Forces and potentials from energy bounds for ¹A₁, ³B₂ and ³A₁ in two electrons on charges 1/2, 1 and 1/2 (isosceles triangle with apex angle 120°, R = 4 bohr)

Two electrons move in the continuum around fixed point charges: X(1) and X(3) are each a distance R from X(2), at an angle of 120°, where R = 4. In atomic units Ĥ = h₁ + h₂ + 1/r₁₂, with h = −∇²/2 − (1/2)/r_X(1) − 1/r_X(2) − (1/2)/r_X(3). Energies omit the Coulomb energy among the centres, 2·(1/2)/4 + (1/4)/6.928 ≈ 0.286. The point group is C2v, with X(1) at (0, 3.46, −1.00), X(2) at (0, 0, 1.00) and X(3) at (0, −3.46, −1.00). In each of the sectors ¹A₁ (totally symmetric), ³B₂ (transforming like y) and ³A₁, the levels are E₀ ≤ E₁ ≤ …, with each multiplet counted once. What does an enclosure of E₀ prove about the exact state?

Bounds are rounded outwards (lower ones and ρ down, upper ones up), and the factor 2λ + 2c − s is rounded up. Relative widths come from the printed numbers.

Certified lower bounds on the levels of h include −0.7534 (1a₁), −0.4281 (1b₂), −0.4073 (2a₁), −0.2995 (3a₁), −0.2362 (4a₁), −0.2299 (2b₂) and −0.1923 (3b₂). Their sums bound the levels of Ĥ, as the repulsion is positive. Bazley's projection, 1/r₁₂ ≥ (Q r₁₂ Q)⁻¹ with Q spanned by the pairs of 40 orbitals, restores part of it:

sector | some low configurations without repulsion | Bazley's E₀ ≥ | Bazley's E₁ ≥
¹A₁ | (1a₁)² −1.5068, 1a₁ 2a₁ −1.1607, 1a₁ 3a₁ −1.0529 | −1.0512 | −0.8814
³B₂ | 1a₁ 1b₂ −1.1815, 1a₁ 2b₂ −0.9833, 1a₁ 3b₂ −0.9457 | −0.9479 | −0.8464
³A₁ | 1a₁ 2a₁ −1.1607, 1a₁ 3a₁ −1.0529, 1a₁ 4a₁ −0.9896 | −0.9327 | −0.8465

A normalized ψ of K correlated Gaussians has λ = ⟨Ĥ⟩ and r = (Ĥ − λ)ψ. Even with half its kinetic energy, h is certified to stay above −1.34. So with T the electrons' kinetic energy and any s > 0, Ĥ + c ≥ (T + s)/2 for c = 2.68 + s/2. Given ρ ≤ E₁ and μ ≥ ⟨r|(Ĥ + c)⁻¹|r⟩, the weighted Temple inequality bounds λ − E₀ by ε = μ(ρ + c)/(ρ − λ). Where Bazley's bound on E₀ is closer, ε is the distance to that. The part χ of ψ orthogonal to the exact state lies above ρ and has ⟨χ|Ĥ − E₀|χ⟩ ≤ ε, so ‖χ‖² ≤ b = ε/(ρ − λ) and ⟨χ|T|χ⟩ ≤ τ = 2ε + (2λ + 2c − s)b. By hydrogen's inequality ⟨χ|1/r|χ⟩ ≤ ‖χ‖‖∇χ‖, its 1/r₁₂ is at most √(bτ), and its Σ1/r over both electrons twice that. For an operator A ≥ 0, √⟨A⟩ obeys the triangle inequality, so the exact mean lies between the two values (√⟨ψ|A|ψ⟩ ± √⟨χ|A|χ⟩)², once the larger is divided by 1 − b. Each step is rounded outwards, with μ covering the rounding of λ, and each ± has one more unit in its last digit for the rounding of the root before it.

¹A₁ has ρ = −0.882, s = 1 and c = 3.18. Some smaller bases give:

K | λ | μ | ε | b | τ | √(T in ψ) ± √τ | exact T
32 | −1.03969 | 0.000259 | 0.00378 | 0.0240 | 0.0866 | 0.755 ± 0.296 | [0.21, 1.14]
64 | −1.039795 | 2.51×10⁻⁵ | 0.000366 | 0.00232 | 0.00837 | 0.7547 ± 0.0916 | [0.43, 0.72]
128 | −1.0398051 | 2.74×10⁻⁶ | 0.0000400 | 0.000254 | 0.000916 | 0.7547 ± 0.0304 | [0.524, 0.617]

At K = 256 (82 s), λ = −1.03980616 and μ = 3.46×10⁻⁷. Rounding up, ε = 0.00000504, b = 0.00000504/0.15780616 = 3.20×10⁻⁵, τ = 2·0.00000504 + 3.29·3.20×10⁻⁵ = 0.000116 and √(bτ) = 6.10×10⁻⁵.

A | mean in ψ | its root ± √(bound in χ) | exact mean | relative width
T | 0.56951 | 0.7547 ± 0.0109 | [0.553, 0.587] | 6.0%
1/r₁₂ | 0.334522 | 0.57838 ± 0.00783 | [0.325, 0.344] | 5.7%
Σ1/r_X(1) | 0.55841 | 0.7473 ± 0.0112 | [0.541, 0.576] | 6.3%
Σ1/r_X(2) | 1.38543 | 1.1770 ± 0.0112 | [1.359, 1.412] | 3.8%

³B₂ has ρ = −0.847, s = 1 and c = 3.18. Some smaller bases give:

K | λ | μ | ε | b | τ | √(T in ψ) ± √τ | exact T
32 | −0.94491 | 0.000214 | 0.00299 | 0.0306 | 0.113 | 0.795 ± 0.338 | [0.2, 1.4]
64 | −0.945008 | 2.23×10⁻⁵ | 0.000531 | 0.00542 | 0.0199 | 0.795 ± 0.143 | [0.42, 0.89]
128 | −0.9450169 | 2.12×10⁻⁶ | 0.0000505 | 0.000516 | 0.00190 | 0.7946 ± 0.0437 | [0.56, 0.71]

At K = 256 (89 s), λ = −0.94501778 and μ = 3.20×10⁻⁷. Rounding up, ε = 0.00000762, b = 0.00000762/0.09801778 = 7.78×10⁻⁵, τ = 2·0.00000762 + 3.47·7.78×10⁻⁵ = 0.000286 and √(bτ) = 0.000150.

A | mean in ψ | its root ± √(bound in χ) | exact mean | relative width
T | 0.63140 | 0.7946 ± 0.0171 | [0.604, 0.659] | 8.7%
1/r₁₂ | 0.21277 | 0.4613 ± 0.0124 | [0.201, 0.225] | 11%
Σ1/r_X(1) | 0.61510 | 0.7843 ± 0.0175 | [0.587, 0.643] | 9.1%
Σ1/r_X(2) | 1.17409 | 1.0836 ± 0.0175 | [1.136, 1.213] | 6.6%

³A₁ has ρ = −0.847, s = 1 and c = 3.18. Some smaller bases give:

K | λ | μ | ε | b | τ | √(T in ψ) ± √τ | exact T
32 | −0.93003 | 0.000314 | 0.00267 | 0.0322 | 0.119 | 0.824 ± 0.346 | [0.2, 1.5]
64 | −0.93017 | 4.41×10⁻⁵ | 0.00124 | 0.0150 | 0.0550 | 0.824 ± 0.236 | [0.34, 1.15]
128 | −0.930193 | 4.34×10⁻⁶ | 0.000122 | 0.00147 | 0.00539 | 0.8241 ± 0.0736 | [0.56, 0.81]

At K = 256 (81 s), λ = −0.9301954 and μ = 6.67×10⁻⁷. Rounding up, ε = 0.0000188, b = 0.0000188/0.0831954 = 0.000226, τ = 2·0.0000188 + 3.50·0.000226 = 0.000829 and √(bτ) = 0.000433.

A | mean in ψ | its root ± √(bound in χ) | exact mean | relative width
T | 0.67906 | 0.8241 ± 0.0289 | [0.632, 0.728] | 14%
1/r₁₂ | 0.20570 | 0.4535 ± 0.0210 | [0.187, 0.226] | 19%
Σ1/r_X(1) | 0.57038 | 0.7552 ± 0.0296 | [0.526, 0.617] | 16%
Σ1/r_X(2) | 1.24457 | 1.1156 ± 0.0296 | [1.17, 1.32] | 12%

The total energy E is E₀ ∈ [λ − ε, λ] plus the centres' own [0.2860, 0.2861]. The virial theorem gives the force on a uniform stretch, −R dE/dR = E + ⟨T⟩:

state | E | E + ⟨T⟩ | dE/dR | the frame tends to
¹A₁ | [−0.7539, −0.7537] | [−0.2009, −0.1667] | [0.0416, 0.0503] | shrink
³B₂ | [−0.6591, −0.6589] | [−0.0551, 0.0001] | [−0.001, 0.014] | undecided
³A₁ | [−0.6443, −0.6440] | [−0.0123, 0.0840] | [−0.021, 0.004] | undecided

The exact means are ordered (with chains of overlapping ones in braces) as follows.
T: ¹A₁ < {³B₂, ³A₁}
1/r₁₂: {³A₁, ³B₂} < ¹A₁
Σ1/r_X(1): {³A₁, ¹A₁, ³B₂}, where ¹A₁ lies below ³B₂
Σ1/r_X(2): {³B₂, ³A₁} < ¹A₁